Ising model on the breathing kagome lattice, with J₁, J₂, J₃ and J₅

The infinite breathing kagome lattice has sites (0,0), (2,0), (0,2), repeated with periods (5,0) and (0,5), with metric R² = x² + xy + y². Each site has a spin σ = ±1, and H = Σ J σᵢσⱼ, counting each pair once, with couplings labelled by symmetry class.

class | R² | example | pairs per site
1 | 4 | (0,0) to (2,0) | 1
2 | 9 | (−3,0) to (0,0) | 1
3 | 19 | (−3,0) to (0,2) | 2
5 | 39 | (0,0) to (5,2) | 2

Bound the ground-state energy per site, E₀, for (J₁, J₂, J₃, J₅) = (4, 4, −1, −2), (4, 1, −1, 1), (4, −1, 1, −1), (5, 5, 2, −3) and (12, 7, 13, −2).

With spatial averages C = ⟨σᵢσⱼ⟩, the energy per site is E = J₁C₁ + J₂C₂ + 2J₃C₃ + 2J₅C₅. An inequality that holds in every state of a small cluster can be averaged over all the cluster's symmetry images. That makes it a linear constraint on these moments in any configuration, periodic or not. Below, a, b, c, … are the values on a cluster's sites, in order, and brackets give the classes of their pairs. Each step adds a constraint that the last optimum violates, and minimizes E again. The steps were picked from a wider search, with the final certificate known.

For (4, 4, −1, −2), E = 4C₁ + 4C₂ − 2C₃ − 4C₅. Term by term, E ≥ −14 at the moments (C₁, C₂, C₃, C₅) = (−1, −1, 1, 1).
On the triangle a (0,0), b (5,2), c (2,5) [bc in class 2; ab, ac in 5], ⟨(b+c−a)²⟩ = 3 + 2C₂ − 4C₅ ≥ 1, as the sum is odd, so L₁ = 1 + C₂ − 2C₅ ≥ 0. It was −2 at the last optimum; now linear programming gives E ≥ −10 at (−1, −1, 1, 0).
On the equilateral triangle a (0,0), b (2,0), c (0,2) [all pairs in class 1], (a+b+c)² ≥ 1 gives L₂ = 1 + 3C₁ ≥ 0. It was −2; now E ≥ −22/3 at (−1/3, −1, 1, 0).
On (0,−3), (−3,0), (0,0) [all pairs in class 2], (a+b+c)² ≥ 1 gives L₃ = 1 + 3C₂ ≥ 0. It was −2; now E ≥ −6 at (−1/3, −1/3, 1, 1/3).
On (0,0), (2,0), (5,2) [ab in 1; bc in 3; ac in 5], (a+b−c)² ≥ 1 gives L₄ = 1 + C₁ − C₃ − C₅ ≥ 0. It was −2/3; now E ≥ −14/3 at (−1/3, −1/3, 1/3, 1/3).
The certificate is E + 14/3 = L₁ + (2/3)L₂ + L₃ + 2L₄, in which no term is negative. From above, a search of periodic cells suggests σ = +1 only where 2x + y ≡ 0, 9 mod 10 (6-site cell). Per cell 4 of 6, 4 of 6, 4 of 12 and 4 of 12 pairs are antiparallel, which matches the optimum, so E₀ = −14/3.
Relative to the ordering energy (a uniformly random configuration’s energy minus this one’s), 14/3, the gap went 200%, 114%, 57%, 29%, 0, and dropping one constraint reopens it to 29% (L₁), 29% (L₂), 43% (L₃) or 29% (L₄). For general couplings the multipliers are J₃ − J₅ on L₁, (J₁ + 2J₃)/3 on L₂, (J₂ − J₃ + J₅)/3 on L₃ and −2J₃ on L₄. Varying J₅ alone, the proof holds for −5 ≤ J₅ ≤ −1. Below −5 the structure is beaten by σ = −1 only where x − y ≡ 0 mod 3 (9-site cell), with moments (−1/3, 1, −1/3, 1). Above −1 it is beaten by σ = −1 only where x − y ≡ 0, 7, 8 mod 15 (9-site cell), with moments (−1/3, −1/3, 1, −1/3).

For (4, 1, −1, 1), E = 4C₁ + C₂ − 2C₃ + 2C₅. With L₁ to L₄, E ≥ −17/3 at (−1/3, −1/3, 1, −1).
On the sites of L₄, (a−b+c)² ≥ 1 gives L₅ = 1 − C₁ − C₃ + C₅ ≥ 0. It was −2/3; now E ≥ −13/3 at (−1/3, −1/3, 1, −1/3).
The certificate is E + 13/3 = 2L₂ + (1/3)L₃ + 2L₅. Take σ = −1 only where x − y ≡ 0, 7, 8 mod 15 (9-site cell). Per cell 6 of 9, 6 of 9, 0 of 18 and 12 of 18 pairs are antiparallel, which matches the optimum, so E₀ = −13/3.
Relative to the ordering energy, 13/3, the gap went 31%, 0, and dropping one constraint reopens it to 92% (L₂), 15% (L₃) or 31% (L₅). For general couplings the multipliers are (J₁ + 2J₅)/3 on L₂, J₂/3 on L₃, 2J₅ on L₅ and −2J₃ − 2J₅ on (1 − C₃). Varying J₂ alone, the proof holds for J₂ ≥ 0.

For (4, −1, 1, −1), E = 4C₁ − C₂ + 2C₃ − 2C₅. With L₁ to L₅, E ≥ −19/3 at (−1/3, 1, −1, 1).
On (−3,0), (0,0), (0,2) [bc in 1; ab in 2; ac in 3], (a−b+c)² ≥ 1 gives L₆ = 1 − C₁ − C₂ + C₃ ≥ 0. It was −2/3; now E ≥ −5 at (−1/3, 1, −1/3, 1).
The certificate is E + 5 = L₁ + 2L₂ + 2L₆. Take σ = −1 only where x − y ≡ 0 mod 3 (9-site cell). Per cell 6 of 9, 0 of 9, 12 of 18 and 0 of 18 pairs are antiparallel, which matches the optimum, so E₀ = −5.
Relative to the ordering energy, 5, the gap went 27%, 0, and dropping one constraint reopens it to 13% (L₁), 80% (L₂) or 27% (L₆). The simpler choice of σ = −1 only where y ≡ 0, 7 mod 10 (6-site cell) has moments (−1/3, 1, −1/3, −1/3), so the certificate's nonzero term is L₁ = 8/3, and it lies 8/3 above the lower bound.

For (5, 5, 2, −3), E = 5C₁ + 5C₂ + 4C₃ − 6C₅. With L₁ to L₆, E ≥ −28/3 at (−1/3, −1/3, −1, 1/3).
On (5,0), (0,2), (2,5) [all pairs in class 3], (a+b+c)² ≥ 1 gives L₇ = 1 + 3C₃ ≥ 0. It was −2; now E ≥ −20/3 at (−1/3, −1/3, −1/3, 1/3).
On a (5,−3), b (0,0), c (2,0), d (5,0), e (7,0), f (0,2), g (5,2), k (0,5), l (2,5), add these lines, whose means follow the arrows:
  4(cf + dg) + 3(bc + bf + de + eg) + 2kl → 22C₁
  4(ac + ad + cd) + fk + gl → 14C₂
  3(ab + ae) + cg + ck + df + dl + fl + gk → 12C₃
  −(bl + ek) − 3(bg + ef) → −8C₅
  af + ag − (bk + el) → 0, in a further class 4, with R² = 25
  cl + dk − 2fg → 0, in a further class 4′, with R² = 25
Over 2⁹ states the least sum is −16, so L₈ = 8 + 11C₁ + 7C₂ + 6C₃ − 4C₅ ≥ 0. It was −4/3; now E ≥ −92/15 at (−1/3, −1/15, −1/3, 7/15).
The certificate is E + 92/15 = (11/5)L₁ + (1/5)L₂ + (8/15)L₇ + (2/5)L₈. Take σ = −1 only where x − y ≡ 0, 3, 8, 12, 13, 17, 22 mod 25 (15-site cell). Per cell 10 of 15, 8 of 15, 20 of 30 and 8 of 30 pairs are antiparallel, which matches the optimum, so E₀ = −92/15.
Relative to the ordering energy, 92/15, the gap went 52%, 8.7%, 0, and dropping one constraint reopens it to 44% (L₁), 2.5% (L₂), 14% (L₇) or 8.7% (L₈). As C₂ = −1/15 − (2/5)L₁ − (11/15)L₂ − (2/5)L₇ + (1/5)L₈, any configuration within ε of E₀ has −1/15 − (11/3)ε ≤ C₂ ≤ −1/15 + (1/2)ε.

For (12, 7, 13, −2), E = 12C₁ + 7C₂ + 26C₃ − 4C₅. With L₁ to L₈, E ≥ −15 at (−1/3, −1/3, −1/3, 0).
The certificate is E + 15 = (1/3)L₂ + (20/3)L₇ + L₈. Take σ = −1 only where 4x + y ≡ 0, 2, 3, 7, 10, 15 mod 20 (12-site cell). Per cell 8 of 12, 8 of 12, 16 of 24 and 12 of 24 pairs are antiparallel, which matches the optimum, so E₀ = −15.
Relative to the ordering energy, 15, dropping one constraint reopens the gap to 4.4% (L₂), 89% (L₇) or 8.9% (L₈). The simpler choice of σ = +1 only where y ≡ 2 mod 5 (3-site cell) has moments (−1/3, −1/3, −1/3, −1/3), so the certificate's nonzero term is L₈ = 4/3, and it lies 4/3 above the lower bound.

The searches whose results were kept took 0.1 s, with candidate clusters and inequalities already listed.